A lower bound worked in full for ClNB with N–Cl at 3.2 Å, (3e, 3o)

The model geometry is linear, with these bond lengths in Å: B–N 1.25; N–Cl 1.62. From there N–Cl is set to 3.2 Å, the pieces moving rigidly. H is the Coulomb Hamiltonian of 3 electrons in the 3 natural orbitals of a ²A₁ CASSCF/cc-pVDZ solution, with 13 inner orbitals (7 a₁, 3 b₁, 3 b₂) kept full.

Orbitals (C2v labels; main atomic weights):
1 (a₁): σ(B–N); N 2p 41%, B 2s 35%
2 (a₁): Cl 3pσ
3 (a₁): mixed σ; N 2p 38%, B 2p 32%

With E_pq = Σ_σ a†_pσ a_qσ, and leaving out the constant energy of the nuclei and inner orbitals, H = Σ h_pq E_pq + ½ Σ (pq|rs)(E_pq E_rs − δ_qr E_ps). The integrals below, rounded to whole millihartrees (mEh), define this finite model, whose lower bounds say nothing about the continuum. Those not related to them by permutation symmetry are zero.
h₁₁ = −1072, h₂₂ = −859, h₃₃ = −954, h₁₂ = −6, h₁₃ = −130, h₂₃ = −10
(11|11) = 448, (22|22) = 530, (33|33) = 475, (11|22) = 159, (11|33) = 454, (22|33) = 152
(12|12) = 7, (13|13) = 181, (23|23) = 7
(11|12) = −23, (11|13) = 64, (11|23) = 18, (12|13) = 12, (12|22) = 35, (12|23) = −6, (12|33) = −27, (13|22) = 34, (13|23) = −18, (13|33) = 40, (22|23) = −38, (23|33) = 22

Enclose its lowest doublet energy E by a trial state and a certificate short enough to check.

Energy bounds are rounded outwards (lower ones down, upper ones up), and floors on eigenvalues and the certificate's constant are rounded down. Gaps come from the printed energies.

The determinant Φ with occupations |210⟩ has E₀ = 2h₁₁ + h₂₂ + (11|11) + 2(11|22) − (12|12) = −2244. These orthogonal functions have its spin:
E₃₁²Φ/2, with coupling to Φ (13|13) = 181, lies −2h₁₁ + 2h₃₃ − (11|11) + (33|33) − 2(11|22) + 2(22|33) + (12|12) − (23|23) = 249 above it
E₃₁E₃₂Φ, with coupling to Φ (13|23) = −18, lies −h₁₁ − h₂₂ + 2h₃₃ − (11|11) + (33|33) − 2(11|22) + 2(11|33) + (12|12) − (13|13) = 466 above it
On Φ and these, H − E₀ has the lower triangle [0; 181, 249; −18, 42, 466]. The coefficients 1, −0.53, 0.07 give E ≤ −2244 − 125.2689/1.2858 ≤ −2341.42. Full CI, which is numerically exact, gives E ≤ −2343.973, so the correlation energy E₀ − E is 99.973 mEh.

On 3 electrons, H is a sum over pairs of K = (h + h′)/2 + v, where h and h′ act on the pair's two electrons and v is their repulsion. A doublet has on average 1.5 singlet and 1.5 triplet pairs. Each costs at least K's lowest eigenvalue for its spin (the D condition). The normalized pair 11 has 2×(−1072)/2 + 448 = −624.0, and 12 has (−1072 − 859)/2 + 159 ± 7. Here are K's blocks, as rounded lower triangles, each with a floor on its eigenvalues that was proved by exact elimination.
Singlet 11, 12, 13, 22, 23, 33: [−624.0; −36.8, −799.5; −1.4, 25.0, −378.0; 7.0, 45.3, −8.5, −329.0; 17.0, −37.0, −48.0, −60.8, −747.5; 181.0, −25.5, −35.4, 7.0, 24.0, −479.0] ≥ −823.4
Triplet 12, 13, 23: [−813.5; 1.0, −740.0; 25.0, −12.0, −761.5] ≥ −824.0
So E ≥ −1.5×823.4 − 1.5×824.0 = −2471.1, a gap of 127% of the correlation energy.

Holes give the Q condition. The full shell has the Fock elements F₁₁ = −1072 + 448 + 2×159 − 7 + 2×454 − 181 = 414, F₂₂ = −859 + 530 + 2×159 − 7 + 2×152 − 7 = 279, F₃₃ = −954 + 475 + 2×454 − 181 + 2×152 − 7 = 545, F₁₂ = −30, F₁₃ = 48 and F₂₃ = −2, and the energy tr(h + F) = −1647. Its 3 holes have −F for h and the same repulsion, and form 1.5 singlet and 1.5 triplet pairs.
Singlet 11, 12, 13, 22, 23, 33: [34.0; −11.3, −180.5; 56.6, 31.0, 155.5; 7.0, 70.7, −8.5, 251.0; 17.0, 4.0, −30.0, −52.3, −253.0; 181.0, −25.5, 22.6, 7.0, 32.5, −70.0] ≥ −271.9
Triplet 12, 13, 23: [−194.5; 7.0, −206.5; −16.0, 6.0, −267.0] ≥ −271.3
So E ≥ −1647 − 1.5×271.9 − 1.5×271.3 = −2461.8, a gap of 118%.

Subtracting squares first does better. Let γ_pq = ⟨E_pq⟩ and Γ_pq,rs = Σ_στ ⟨a†_pσ a†_qτ a_sτ a_rσ⟩ = Γ_qp,sr = Γ_rs,pq in a real state, so that ⟨H⟩ = Σ h_pq γ_pq + ½ Σ (pr|qs) Γ_pq,rs. ‖B‖² is ⟨B†B⟩ summed over any spin components, and P†_pq = a†_p↑a†_q↓ + a†_q↑a†_p↓ (one term if p = q).
s₁ = ‖P†₂₂ + 0.16P†₁₂ − 0.04P†₂₃‖² = 1.0544 − 0.0256γ₁₁ − 1.0272γ₂₂ − 0.0016γ₃₃ − 0.32γ₁₂ + 0.0128γ₁₃ + 0.08γ₂₃ + 0.0256Γ₁₂,₁₂ + 0.0256Γ₁₂,₂₁ + 0.5Γ₂₂,₂₂ + 0.0016Γ₂₃,₂₃ + 0.0016Γ₂₃,₃₂ + 0.32Γ₁₂,₂₂ − 0.0128Γ₁₂,₂₃ − 0.0128Γ₁₂,₃₂ − 0.08Γ₂₂,₂₃
s₂ = ‖P†₁₃ + 0.68P†₁₁ + 0.37P†₃₃‖² = 2.5993 − 1.4624γ₁₁ − 1.1369γ₃₃ − 2.1γ₁₃ + 0.2312Γ₁₁,₁₁ + Γ₁₃,₁₃ + Γ₁₃,₃₁ + 0.06845Γ₃₃,₃₃ + 1.36Γ₁₁,₁₃ + 0.2516Γ₁₁,₃₃ + 0.74Γ₁₃,₃₃
s₃ = ‖P†₁₁ + 0.54P†₃₃ − 0.08P†₁₂ + 0.05P†₂₃‖² = 1.3094 − 1.0064γ₁₁ − 0.0089γ₂₂ − 0.2941γ₃₃ + 0.16γ₁₂ + 0.008γ₁₃ − 0.054γ₂₃ + 0.5Γ₁₁,₁₁ + 0.0064Γ₁₂,₁₂ + 0.0064Γ₁₂,₂₁ + 0.0025Γ₂₃,₂₃ + 0.0025Γ₂₃,₃₂ + 0.1458Γ₃₃,₃₃ − 0.16Γ₁₁,₁₂ + 0.1Γ₁₁,₂₃ + 0.54Γ₁₁,₃₃ − 0.008Γ₁₂,₂₃ − 0.008Γ₁₂,₃₂ − 0.0864Γ₁₂,₃₃ + 0.054Γ₂₃,₃₃
s₄ = ‖P†₁₂ − 0.51P†₂₃ + 0.1P†₁₁ + 0.01P†₃₃‖² = 2.5303 − 1.01γ₁₁ − 1.2601γ₂₂ − 0.2602γ₃₃ − 0.2γ₁₂ + 1.02γ₁₃ + 0.0102γ₂₃ + 0.005Γ₁₁,₁₁ + Γ₁₂,₁₂ + Γ₁₂,₂₁ + 0.2601Γ₂₃,₂₃ + 0.2601Γ₂₃,₃₂ + 0.00005Γ₃₃,₃₃ + 0.2Γ₁₁,₁₂ − 0.102Γ₁₁,₂₃ + 0.001Γ₁₁,₃₃ − 1.02Γ₁₂,₂₃ − 1.02Γ₁₂,₃₂ + 0.02Γ₁₂,₃₃ − 0.0102Γ₂₃,₃₃

In ⟨H⟩ − 182.4s₁ − 49.6s₂ − 115.5s₃ − 1.3s₄, these coefficients change:
constant: −1.0544×182.4 − 2.5993×49.6 − 1.3094×115.5 − 2.5303×1.3 ≥ −475.78
γ₁₁: −1072 + 0.0256×182.4 + 1.4624×49.6 + 1.0064×115.5 + 1.01×1.3 ≈ −877.24
γ₂₂: −859 + 1.0272×182.4 + 0.0089×115.5 + 1.2601×1.3 ≈ −668.97
γ₃₃: −954 + 0.0016×182.4 + 1.1369×49.6 + 0.2941×115.5 + 0.2602×1.3 ≈ −863.01
γ₁₂: −12 + 0.32×182.4 − 0.16×115.5 + 0.2×1.3 ≈ 28.15
γ₁₃: −260 − 0.0128×182.4 + 2.1×49.6 − 0.008×115.5 − 1.02×1.3 ≈ −160.42
γ₂₃: −20 − 0.08×182.4 + 0.054×115.5 − 0.0102×1.3 ≈ −28.37
Γ₁₁,₁₁: 224 − 0.2312×49.6 − 0.5×115.5 − 0.005×1.3 ≈ 154.78
Γ₁₂,₁₂: 159 − 0.0256×182.4 − 0.0064×115.5 − 1.3 ≈ 152.29
Γ₁₂,₂₁: 7 − 0.0256×182.4 − 0.0064×115.5 − 1.3 ≈ 0.29
Γ₁₃,₁₃: 454 − 49.6 = 404.4
Γ₁₃,₃₁: 181 − 49.6 = 131.4
Γ₂₂,₂₂: 265 − 0.5×182.4 = 173.8
Γ₂₃,₂₃: 152 − 0.0016×182.4 − 0.0025×115.5 − 0.2601×1.3 ≈ 151.08
Γ₂₃,₃₂: 7 − 0.0016×182.4 − 0.0025×115.5 − 0.2601×1.3 ≈ 6.08
Γ₃₃,₃₃: 237.5 − 0.06845×49.6 − 0.1458×115.5 − 0.00005×1.3 ≈ 217.26
Γ₁₁,₁₂: −46 + 0.16×115.5 − 0.2×1.3 = −27.78
Γ₁₁,₁₃: 128 − 1.36×49.6 ≈ 60.54
Γ₁₁,₂₃: 24 − 0.1×115.5 + 0.102×1.3 ≈ 12.58
Γ₁₁,₃₃: 181 − 0.2516×49.6 − 0.54×115.5 − 0.001×1.3 ≈ 106.15
Γ₁₂,₂₂: 70 − 0.32×182.4 ≈ 11.63
Γ₁₂,₂₃: −12 + 0.0128×182.4 + 0.008×115.5 + 1.02×1.3 ≈ −7.42
Γ₁₂,₃₂: 68 + 0.0128×182.4 + 0.008×115.5 + 1.02×1.3 ≈ 72.58
Γ₁₂,₃₃: −36 + 0.0864×115.5 − 0.02×1.3 ≈ −26.05
Γ₁₃,₃₃: 80 − 0.74×49.6 ≈ 43.3
Γ₂₂,₂₃: −76 + 0.08×182.4 ≈ −61.41
Γ₂₃,₃₃: 44 − 0.054×115.5 + 0.0102×1.3 ≈ 37.78
Sharing each, unrounded, among its equal moments gives new integrals, and a new K.
Singlet 11, 12, 13, 22, 23, 33: [−567.69; −9.69, −620.53; −13.91, 22.91, −334.33; 7.00, 18.18, −8.49, −321.37; 8.90, −7.52, −37.96, −53.45, −608.83; 106.15, −18.42, −26.10, 7.00, 16.68, −428.48] ≥ −625.35
Triplet 12, 13, 23: [−621.11; −1.09, −597.13; 0.11, −1.96, −620.99] ≥ −621.18
So E ≥ −475.78 − 1.5×625.35 − 1.5×621.18 ≥ −2345.58, a gap of 1.6%, and with the short trial state −2345.58 ≤ E ≤ −2341.42.

What each square buys, with the weights optimized afresh each time:
square | E ≥ with those up to it | E ≥ with all but it
s₁ | −2396.1 | −2435.9
s₂ | −2368.4 | −2390.7
s₃ | −2345.9 | −2368.4
s₄ | −2345.6 | −2345.9

A semidefinite program over all squares of aa, a†a† and a†a (DQG) certifies −2344.277 (a gap of 0.30%, in 0.02 s). Adding T1 and T2′, the sums of two squares of cubic operators whose three-electron terms cancel, gives −2343.974 (exact but for rounding).